Casimir inequalities for a spin-(½, ½, ½, 1, ½) Heisenberg strip with five sites, two triangles and two heptagons per cell

Each cell n ∈ ℤ has spins aₙ, bₙ, cₙ, dₙ and fₙ of lengths ½, ½, ½, 1 and ½ (ħ = 1), and

H = Σₙ [aₙ·bₙ + 2 (aₙ·dₙ + dₙ·bₙ₊₁ + bₙ·fₙ + cₙ·aₙ₊₁ + fₙ·cₙ₊₁) + bₙ·dₙ + dₙ·aₙ₊₁].

Bound the ground-state energy per cell, e, in exact rationals by adding angular momenta.

Bounds and percentage ranges are rounded outwards (lower ends down, upper ends up), but a fraction's decimal after ≈ is rounded to the nearest. The gap and percentages come from the printed bounds.

Averaged over n, let x = ⟨aₙ·bₙ⟩, y = ⟨aₙ·dₙ + dₙ·bₙ₊₁⟩/2, z = ⟨bₙ·dₙ + dₙ·aₙ₊₁⟩/2, u = ⟨bₙ·fₙ + cₙ·aₙ₊₁⟩/2 and v = ⟨fₙ·cₙ₊₁⟩, so that e = x + 4y + 2z + 4u + 2v. A block here is two groups of spins, with one coupling inside each and one between them. The pairs in a group of total length A add up to [A(A + 1) − Σs(s + 1)]/2, and groups of lengths A ≥ B have a scalar product in [−B(A + 1), AB]. A block's lowest level, averaged over its images under the lattice's symmetries, is a linear inequality on the means, and a linear program combines these.

Single bonds give x ≥ −3/4, y ≥ −1, z ≥ −1, u ≥ −3/4 and v ≥ −3/4, so e ≥ −3/4 − 4 − 2 − 3 − 3/2 = −45/4 = −11.25.

Blocks of three spins:
- With a₁ + b₁ of length 0 or 1, d₁·(a₁ + b₁) + 2 a₁·b₁ is at least 0 − 3/2 = −3/2 or −2 + 1/2 = −3/2, so 2x + y + z ≥ −3/2 (the last optimum had −7/2).
- a₂·(d₁ + d₂) ≥ −½×(2 + 1), so y + z ≥ −3/2 (was −2).
- a₂·(c₁ + d₂) ≥ −½×(3/2 + 1), so y + u ≥ −5/4 (was −7/4).
- f₁·(b₁ + c₂) ≥ −½×(1 + 1), so u + v ≥ −1 (was −3/2).
Then e = (1/2)(2x + y + z) + (3/2)(y + z) + 2(y + u) + 2(u + v) ≥ −3/4 − 9/4 − 5/2 − 2 = −15/2 = −7.5. An optimal point is x = 0, y = −3/4, z = −3/4, u = −1/2, v = −1/2.

Blocks of four spins:
- With a₂ + b₂ of length 0 or 1, (d₁ + d₂)·(a₂ + b₂) + 3 a₂·b₂ is at least 0 − 9/4 = −9/4 or −3 + 3/4 = −9/4, so 3x + 2y + 2z ≥ −9/4 (was −3).
Then e = (1/3)(3x + 2y + 2z) + (4/3)(y + z) + 2(y + u) + 2(u + v) ≥ −3/4 − 2 − 5/2 − 2 = −29/4 = −7.25. An optimal point is x = 1/4, y = −1, z = −1/2, u = −1/4, v = −3/4. Such blocks of five or six gain nothing in x, y, z, u and v alone.

All two-group blocks of up to six among seven consecutive spins (ordered a₁, b₁, c₁, d₁, f₁, a₂, …), with 18 unknowns, give e ≥ −649/92 ≈ −7.0543 from 16 inequalities, a separate certificate that is not printed.

From above, take products of blocks in which two groups at full length are coupled to their least total spin. The projection theorem gives the moments, and a bond between blocks has their product. Periods of 1 and 2 cells were searched.
- Single spins, repeated every cell: point a₁, b₁, c₁ up and d₁, f₁ down. Then x = 1/4, y = −1/2, z = −1/2, u = (−1/4 + 1/4)/2 = 0 and v = −1/4, so e ≤ −13/4 = −3.25.
- Pairs, repeated every cell: couple d₁ with b₂ to total spin ½, pointing down, so that ⟨d₁·b₂⟩ = −1, ⟨dᶻ₁⟩ = −2/3 and ⟨bᶻ₂⟩ = 1/6; couple f₁ with c₂ to a singlet, so that ⟨f₁·c₂⟩ = −3/4; point a₁ up. Then x = 1/12, y = (−1/3 − 1)/2 = −2/3, z = (−1/9 − 1/3)/2 = −2/9, u = 0 and v = −3/4, so e ≤ −163/36 ≈ −4.5278.
- Up to five spins, repeated every cell: couple a₁ + b₂ (spin 1) with d₁ to a singlet, so that, for example, ⟨a₁·d₁⟩ = −1; couple f₁ with c₂ to a singlet, so that ⟨f₁·c₂⟩ = −3/4. Then x = 0, y = −1, z = 0, u = 0 and v = −3/4, so e ≤ −11/2 = −5.5.

Numerically, locally translation-invariant density matrices on 10 spins certify e ≥ −6.503 (0.7 s for the best cluster tried), and a matrix-product state of bond dimension 32 certifies e ≤ −6.136 (0.8 s). The gap between the rational bounds −649/92 (from all two-group blocks) and −11/2 is 1.55, about 25% of |e| ≈ 6.136. By the numerical bounds, the rational lower bound's own error is 35 to 60% of that gap.

The matrix-product state has x = 0.1405, y = −0.8743, z = −0.3118, u = −0.2164 and v = −0.6454 (uncertified). Its excess over −29/4, which includes its own error, is the sum of each inequality's slack times its multiplier:

inequality | slack | multiplier | product
3x + 2y + 2z ≥ −9/4 | 0.2993 | 1/3 | 0.0998
y + z ≥ −3/2 | 0.3139 | 4/3 | 0.4185
y + u ≥ −5/4 | 0.1593 | 2 | 0.3186
u + v ≥ −1 | 0.1382 | 2 | 0.2764

These products, from the rounded means, add up to 1.1133.

With coupling J on the y, u and v bonds, e = x + 2Jy + 2z + 2Ju + Jv. Keep to coupled pairs. Other blocks then matter too:
- b₁·(a₁ + d₁) ≥ −½×(3/2 + 1), so x + z ≥ −5/4.
- With a₁ + d₁ of length ½ or 3/2, 3 b₁·(a₁ + d₁) + a₁·d₁ is at least −9/4 − 1 = −13/4 or −15/4 + 1/2 = −13/4, so 3x + y + 3z ≥ −13/4.
- b₁·(d₁ + f₁) ≥ −½×(3/2 + 1), so z + u ≥ −5/4.
- a₂·(c₁ + d₁ + d₂) ≥ −½×(5/2 + 1), so y + z + u ≥ −7/4.

J | optimal x, y, z, u, v | e ≥
0 to 1/6 | −1/4, 1/2, −1, −1/4, −3/4 | −9/4 − (1/4)J
1/6 to 1/3 | −1/12, 0, −1, −1/4, −3/4 | −25/12 − (5/4)J
1/3 to 1 | 1/4, −1/2, −1, −1/4, −3/4 | −7/4 − (9/4)J
1 to 4 | 1/4, −1, −1/2, −1/4, −3/4 | −3/4 − (13/4)J